Is Seidl's plan optimal for three electrons with a softened Coulomb repulsion?

On a continuous line, the unit cells from x = 0 to 11 have constant densities ρ = A 0.1, B 0.1, C 0.2, D 0.4, E 0.5, F 0.5, G 0.5, H 0.3, J 0.2, K 0.1, L 0.1. Pairs at distance d repel with w = 1/√(d² + 9). V is the least mean repulsion of any plan, a joint distribution of the 3 positions with density ρ.

Bounds on V are rounded outwards (lower ones down, upper ones up), and percentages come from the printed numbers. Numbers after “at least” are rounded down, and those after “within” up, as is the constant κ.

With ∫xρ = 16.3 and ∫x²ρ = 104.400, the mean d² of a pair is at most (104.400 − 265.69/3) ≈ 15.84, which would need a fixed centre of mass. As w is falling and convex in d², V ≥ 0.601.

The running totals of ρ are 0.1, 0.2, 0.4, 0.8, 1.3, 1.8, 2.3, 2.6, 2.8, 2.9, 3. Seidl's plan puts particles where they reach t, t + 1 and t + 2, for t uniform in (0, 1), moving linearly through
t | positions | repulsion, at the unrounded positions
0 | 0, 4.4, 6.4 | 0.607
0.1 | 1, 4.6, 6.6 | 0.648
0.2 | 2, 4.8, 6.8 | 0.698
0.3 | 2.5, 5, 7 | 0.718
0.4 | 3, 5.2, 7.33 | 0.730
0.6 | 3.5, 5.6, 8 | 0.718
0.8 | 4, 6, 9 | 0.685
0.9 | 4.2, 6.2, 10 | 0.637
1 | 4.4, 6.4, 11 | 0.597
Integrating over t gives V ≤ 0.6858490. The plan would be optimal if w were convex in d, but w is concave below d ≈ 2.12. The tangent at d = 3.82 stays under w down to 0, and using it on that stretch makes w convex and gives V ≥ 0.6714033. The two differ because neighbours come within 2.00.

A plan on cell centres becomes a continuous one, with the same distances, when all particles slide together across their cells. This one gives V ≤ 0.6902:
probability | cells | d | repulsion, rounded
0.1 | AEG | 4, 6, 2 | 0.2000 + 0.1491 + 0.2774 = 0.6265
0.1 | BFG | 4, 5, 1 | 0.2000 + 0.1715 + 0.3162 = 0.6877
0.1 | CFH | 3, 5, 2 | 0.2357 + 0.1715 + 0.2774 = 0.6846
0.1 | CGG | 4, 4, 0 | 0.2000 + 0.2000 + 0.3333 = 0.7333
0.2 | DFH | 2, 4, 2 | 0.2774 + 0.2000 + 0.2774 = 0.7548
0.1 | DFK | 2, 6, 4 | 0.2774 + 0.1491 + 0.2000 = 0.6265
0.1 | DGL | 3, 7, 4 | 0.2357 + 0.1313 + 0.2000 = 0.5670
0.2 | EEJ | 0, 4, 4 | 0.3333 + 0.2000 + 0.2000 = 0.7333

For a lower bound, take any plan and round each coordinate up or down at random, independently and without bias, to a mesh of spacing h. That adds a variance of h²/6 on average, so if w″ ≤ κ the repulsion rises by at most κh²/6 for each pair, or κh²/2 in all. Here w″ peaks at d² = 13.5, and κ = 0.0075 suffices. Whatever the plan, each cell's weight goes equally to its ends, giving node occupations m. So for any potential u on the nodes, the rounded plan costs at least the mesh bound, Σmu + min(repulsion − Σu), minimized over all their configurations. For h = 1, with an optimal u rounded:
x = 0, 1, 2, 3, 4, 5, 6, 7, 8, 9, 10, 11: m = 0.05, 0.1, 0.15, 0.3, 0.45, 0.5, 0.5, 0.4, 0.25, 0.15, 0.1, 0.05; u = 0.033, 0.0792, 0.1374, 0.2075, 0.2749, 0.2935, 0.2907, 0.2392, 0.169, 0.1044, 0.0463, 0
Rounded down, Σmu is 0.66645 and the minimum is 0.01445, with particles at 2, 5 and 7.

Finer meshes, with upper bounds from sliding plans across cells of side h (the best of which stands for V in gap/V), give
h | nodes | mesh bound | κh²/2, rounded up | V ≥ | V ≤ | gap/V | time
1 | 12 | 0.6809 | 0.0038 | 0.6771 | 0.6902 | 1.9% | 0.02 s
1/2 | 23 | 0.68369 | 0.00094 | 0.68275 | 0.68569 | 0.43% | 0.02 s
1/4 | 45 | 0.68408 | 0.00024 | 0.68384 | 0.68464 | 0.12% | 0.04 s
1/8 | 89 | 0.684248 | 0.000059 | 0.684189 | 0.684360 | 0.025% | 0.1 s
1/16 | 177 | 0.684280 | 0.000015 | 0.684265 | 0.684306 | 0.0060% | 0.7 s
1/32 | 353 | 0.6842860 | 0.0000037 | 0.6842823 | 0.6842937 | 0.0017% | 5 s

In the finest mesh plan, particles can coincide, and the centre of mass has variance 0.70, against 0.93 in Seidl's. A particle's mean distance to its nearest neighbour, by its cell, is (uncertified)
cell | A | B | C | D | E | F | G | H | J | K | L
Seidl's plan | 4.00 | 3.20 | 2.50 | 2.10 | 2.00 | 2.09 | 2.00 | 2.20 | 2.70 | 3.40 | 4.20
mesh plan | 4.23 | 3.42 | 3.16 | 2.16 | 1.20 | 2.09 | 1.20 | 2.37 | 3.22 | 3.62 | 4.42

The best of these bounds are 0.6842823 ≤ V ≤ 0.6842937, so Seidl's plan is too high by at least 0.22%. Changing the range in w = 1/√(d² + s), and taking the better of the mesh h = 1/16 and the bounds from Seidl's plan:
s | V ≥ | V ≤ | Seidl's plan | which is
1 | 0.9681 | 0.9682 | 0.9682 | optimal, as the tangent at d = 1.28 leaves w unchanged at all its distances
4 | 0.820681 | 0.820743 | 0.820743 | within 0.0076%, but not proved optimal
25 | 0.4929 | 0.4930 | 0.4983 | too high by at least 1.0%
81 | 0.308267 | 0.308272 | 0.310652 | too high by at least 0.77%